Exactly solvable pieces for the mixed-spin (1/2, 1) Heisenberg model on a bond-depleted triangular lattice, J = (−2/3, 1, 1, −1/3)

Spins 1/2 (A sites) and 1 (B sites) sit on an infinite triangular lattice with 2/9 of its bonds removed. Its 2D cell has three sites (A1, A2, B), and A1(1,0) is A1 shifted by (1,0) cells. Each cell's seven bonds form four symmetry classes:
class 1, J₁ = −2/3: A1–A1(1,0), A2–A2(1,0) (making chains)
class 2, J₂ = 1: B–B(1,0) (making chains)
class 3, J₃ = 1: A1–A2, A1–A2(−1,0) (making chains)
class 4, J₄ = −1/3: A1–B, A2–B(0,1) (making three-site paths)
H = Σ J Sᵢ·Sⱼ counts each bond once, with ħ = 1. Bound the ground-state energy per site, e.

Decimal bounds are rounded outwards (lower ones down, upper ones up). Gaps and percentages come from the printed numbers.

Let cₖ be the mean of ⟨S·S⟩ over class k. The classes have 2/3, 1/3, 2/3 and 2/3 bonds per site, so e = −(4/9)c₁ + (1/3)c₂ + (2/3)c₃ − (2/9)c₄. An operator inequality on a small piece, averaged over its symmetry copies, constrains c₁, c₂, c₃ and c₄ in any state. Minimizing e under such constraints gives a lower bound. A piece's sites are numbered as listed, and a sum of spins shares its letter with its quantum number.

Single bonds allow −3/4 ≤ c₁, c₃ ≤ 1/4 for spins 1/2 and 1/2, −2 ≤ c₂ ≤ 1 for spins 1 and 1 and −1 ≤ c₄ ≤ 1/2 for spins 1/2 and 1, so e ≥ −25/18, with the optimum c = (1/4, −2, −3/4, 1/2).

Stars.
(a) On the two-arm star {A1, A2, A2(−1,0)}, K = S₂+S₃ and T = S₁+K give S₁·K = (1/2)T(T+1) − (1/2)K(K+1) − 3/8, with minimum −1 at (K, T) = (1, 1/2) (next 0 at (0, 1/2), then 1/2 at (1, 3/2)). Its two bonds of class 3 give 2c₃ ≥ −1, which the last optimum's −3/2 violates.
(b) On the two-arm star {B, B(1,0), B(−1,0)}, K = S₂+S₃ and T = S₁+K give S₁·K = (1/2)T(T+1) − (1/2)K(K+1) − 1, with minimum −3 at (K, T) = (2, 1) (next −2 at (1, 0), then −1 at (1, 1) and (2, 2)). Its two bonds of class 2 give 2c₂ ≥ −3, which the last optimum's −4 violates.
By c₁ ≤ 1/4, c₄ ≤ 1/2, (a) and (b), e = (4/9)(−c₁) + (2/9)(−c₄) + (1/3)(2c₃) + (1/6)(2c₂) ≥ −1/9 − 1/9 − 1/3 − 1/2 = −19/18, now at c = (1/4, −3/2, −1/2, 1/2).

Simplices.
(c) On the triangle {A1, A2, A2(−1,0)}, T = S₁+S₂+S₃ gives S₁·S₂ + S₁·S₃ + S₂·S₃ = (1/2)T(T+1) − 9/8, with minimum −3/4 at T = 1/2 (next 3/4 at 3/2). Its bonds 2–3 (class 1) and 1–2, 1–3 (class 3) give c₁ + 2c₃ ≥ −3/4, which the last optimum's −3/4 just meets.
They gain nothing, as c = (1/4, −3/2, −1/2, 1/2) still satisfies the one inequality kept for these pieces.

Complete multipartite pieces gain nothing, as c = (1/4, −3/2, −1/2, 1/2) still satisfies both inequalities kept for these pieces: 2c₁ + 2c₃ ≥ −2, from equal weights on the square {A1, A2, A1(1,0), A2(−1,0)} (opposite corners first); and c₁ + c₂ + 2c₄ ≥ −15/4, from equal weights on the square {A1, B(1,0), A1(1,0), B} (opposite corners first).

Pieces with weighted inner bonds gain nothing, as c = (1/4, −3/2, −1/2, 1/2) still satisfies all 30 inequalities kept for these pieces, which aren't listed here.

Trial states give upper bounds.
Point the spins in a plane, with A1 at 0°, A2 at 100°, B at 0°, and turn them by 200° and 100° per cell along the two axes. Then c₁ = (1/4)cos 160°, c₂ = cos 160°, c₃ = (1/4)cos 100° and c₄ = (1/2)cos 0°, so e ≤ −0.3488.
Or isolate the bonds {A1, A2} and {A1(0,1), A2(0,1)} and the bond {B, B(1,0)}, repeated by (2,0) and (1,−1). Rotation-averaged ground states make all other bonds vanish. So e ≤ (−2 × 3/4 − 2)/6 = −7/12 < −0.5833.

Each row keeps the pieces above it, except in the last column. Gaps run from the exact fractions above to the −7/12 of the product of pieces, relative to its magnitude.
pieces added | inequalities kept for these pieces (the strongest for each left side) | e ≥ | gap | e ≥ from these and single bonds
single bonds | 8 | −1.3889 | 138% | −1.3889
stars | 18 | −1.0556 | 81% | −1.0556
simplices | 1 | −1.0556 | 81% | −1.2223
complete multipartite pieces | 2 | −1.0556 | 81% | −1.3889
pieces with weighted inner bonds | 30 | −1.0556 | 81% | −1.2223
The last column also rests on:
  2c₁ + 4c₃ ≥ −3/2, from weights 2 (3–4) and 1 (1–3, 1–4, 2–3, 2–4) on the braced square {A1(1,0), A2(−1,0), A1, A2}
  for simplices, e = (7/9)(−c₁) + (1/3)c₂ + (2/9)(−c₄) + (1/3)(c₁ + 2c₃) ≥ −7/36 − 2/3 − 1/9 − 1/4 = −11/9
  for pieces with weighted inner bonds, e = (7/9)(−c₁) + (1/3)c₂ + (2/9)(−c₄) + (1/6)(2c₁ + 4c₃) ≥ −7/36 − 2/3 − 1/9 − 1/4 = −11/9
Of the inequalities kept in all rows together, 45 aren't printed above, as no bound in the table needs them.

So −1.0556 ≤ e ≤ −0.5833. The product of pieces, with c = (0, −1, −3/8, 0), leaves slack 1/4 in c₁ ≤ 1/4, 1/2 in c₄ ≤ 1/2, 1/4 in (a) and 1 in (b). Multiplied by 4/9, 2/9, 1/3 and 1/6, that is 24%, 24%, 18% and 35% of the gap of 17/36 (101% in all, owing to rounding). With e ≤ −7/12, single bonds and the lettered inequalities force c₁ ≥ −0.358; −1.500 ≤ c₂ ≤ −0.083; −0.500 ≤ c₃ ≤ 0.209.